Grand potential of free fermions on the bisected hexagonal lattice with two types of bond at T = 1

The infinite bisected hexagonal lattice has sites A to F in each cell (r₁,r₂). With a bare letter meaning cell 0, the bonds of type 1 are the translates of A–B, A–C, A–E, A–E(0,−1), A–E(1,−1), A–F(0,−1), B–D(−1,0), C–D, D–E, D–E(1,0), D–E(1,−1) and D–F; those of type 2 are the translates of B–E, B–E(0,−1), C–E, C–E(1,−1), E–F and E–F(−1,0). Spinless fermions hop with the one-particle matrix h, whose elements are −3 on type 1 and −1 on type 2, at zero chemical potential. With Boltzmann's constant 1, bound W = −T ln 2 − Ω, where Ω is the grand potential per site.

Bounds are rounded outwards (lower ones down, upper ones up), and the gaps between them come from the printed numbers.

Over h's eigenvalues ε, Ω = ⟨ε⟩/2 − T⟨ln 2cosh(ε/2T)⟩. So W is the mean of g(x) = ln cosh((1/2)√x) over the spectrum of x = h². As a sum of T ln(1 + x/ν²) over Matsubara frequencies ν, g has derivatives of alternating sign. The absolute entries of h map the site weights (4, 2, 2, 4, 5, 2) to (63, 34, 34, 63, 84, 34), at most 17 times as much, so x ≤ 289.

Summing the squares in a row of hᵏ gives the diagonal of h²ᵏ.
At A and D, h²: 6×3² = 54; h⁴: 54² + 3×27² + 9×9² + 6×6² + 12×3² = 6156.
At B, C and F, h²: 2×3² + 2×1² = 20; h⁴: 20² + 2×18² + 4×10² + 2×9² + 2×6² + 8×3² + 6×1² = 1760.
At E, h²: 6×3² + 6×1² = 60; h⁴: 60² + 6×19² + 6×18² + 6×9² + 6×6² = 8412; h⁶: 6×429² + 216² + 6×141² + 6×115² + 6×72² + 12×57² + 6×56² + 18×19² = 1444944.

For k = 0, 1, …, the moments mₖ = ⟨xᵏ⟩ begin 1, 38, 4334, 695740, 130110822, 26534201268, 5723415533084. The means of (289 − x)xᵏ begin 251, 6648, 556786, 70958038, 11067826290, 1944968633368.

A Gauss, Radau or Lobatto rule replaces the spectrum by a few weighted nodes with the same moments up to order K, fixing none, one or both ends of x's range as nodes. The others are the roots of a polynomial that is orthogonal under the weight which vanishes at those ends. The rule integrates a Hermite interpolant of g, whose remainder has one sign, so rules with a node at 0 give lower bounds and the others upper bounds.
K = 1: Lobatto gives (251/289) g(0) + (38/289) g(289), so W ≥ 1.026.
   Gauss gives g(38), so W ≤ 2.392.
K = 2: Radau gives 0.6668 g(0) + (722/2167) g(2167/19), so W ≥ 1.548.
   Radau gives 0.95614 g(6648/251) + 0.04386 g(289) ≈ 1.8032 + 0.3424, so W ≤ 2.146.
K = 3: Lobatto gives 0.59385 g(0) + 0.38674 g(83.75) + 0.019411 g(289) ≈ 0 + 1.5016 + 0.1515, so W ≥ 1.653.
   Gauss, from the roots of 1445x² − 265524x + 3827282, gives 0.85394 g(15.767) + 0.14606 g(167.99) ≈ 1.1194 + 0.8453, so W ≤ 1.965.
K = 4: Radau, from the roots of x² − 251.990x + 10431.2, gives 0.4975 g(0) + 0.42278 g(52.215) + 0.07971 g(199.8) ≈ 0 + 1.2348 + 0.5081, so W ≥ 1.742.
   Radau, from the roots of x² − 147.649x + 1692.37, gives 0.804471 g(12.5245) + 0.18576 g(135.12) + 0.009771 g(289) ≈ 0.8889 + 0.9509 + 0.0763, so W ≤ 1.917.

Gaps are relative to the last row's midpoint, W ≈ 1.83, and some odd K are skipped.
K | W ≥ | W ≤ | gap/W
5 | 1.773 | 1.876 | 5.6%
6 | 1.799 | 1.861 | 3.4%
7 | 1.808 | 1.846 | 2.1%
8 | 1.817 | 1.841 | 1.3%
10 | 1.8238 | 1.8327 | 0.49%
12 | 1.8262 | 1.8299 | 0.20%
14 | 1.8272 | 1.8287 | 0.082%
16 | 1.82756 | 1.82818 | 0.034%
18 | 1.82770 | 1.82796 | 0.014%
20 | 1.82775 | 1.82786 | 0.0060%
These rules and 20 exact moments took 0.4 s. The high-temperature series begins with about 4.750 − 22.57 + 241.6 − 3429 ≈ −3205, with growing terms. Over a range of T, K = 8 gives:
T | W ≥ | W ≤
4 | 0.964767 | 0.964772
2 | 1.4337 | 1.4349
1 | 1.817 | 1.841
1/2 | 2.047 | 2.133
1/4 | 2.164 | 2.303

Now reverse the hopping's sign on the C–E(1,−1) bonds.
At A and D, h²: 6×3² = 54; h⁴: 54² + 3×27² + 9×9² + 4×6² + 12×3² = 6084.
At B and F, h²: 2×3² + 2×1² = 20; h⁴: 20² + 2×18² + 3×10² + 2×9² + 8² + 2×6² + 8×3² + 6×1² = 1724.
At C, h²: 2×3² + 2×1² = 20; h⁴: 20² + 2×18² + 2×10² + 2×9² + 2×8² + 8×3² + 6×1² = 1616.
At E, h²: 6×3² + 6×1² = 60; h⁴: 60² + 4×19² + 6×18² + 2×17² + 6×9² + 4×6² = 8196.
The moments become 1, 38, 4238, 645260, 112949478, 21404247108, …, first differing at m₂. With the same K for both models, it takes K = 10 to prove that this raises Ω, by W ≤ 1.8225 against the old bound, W ≥ 1.8238.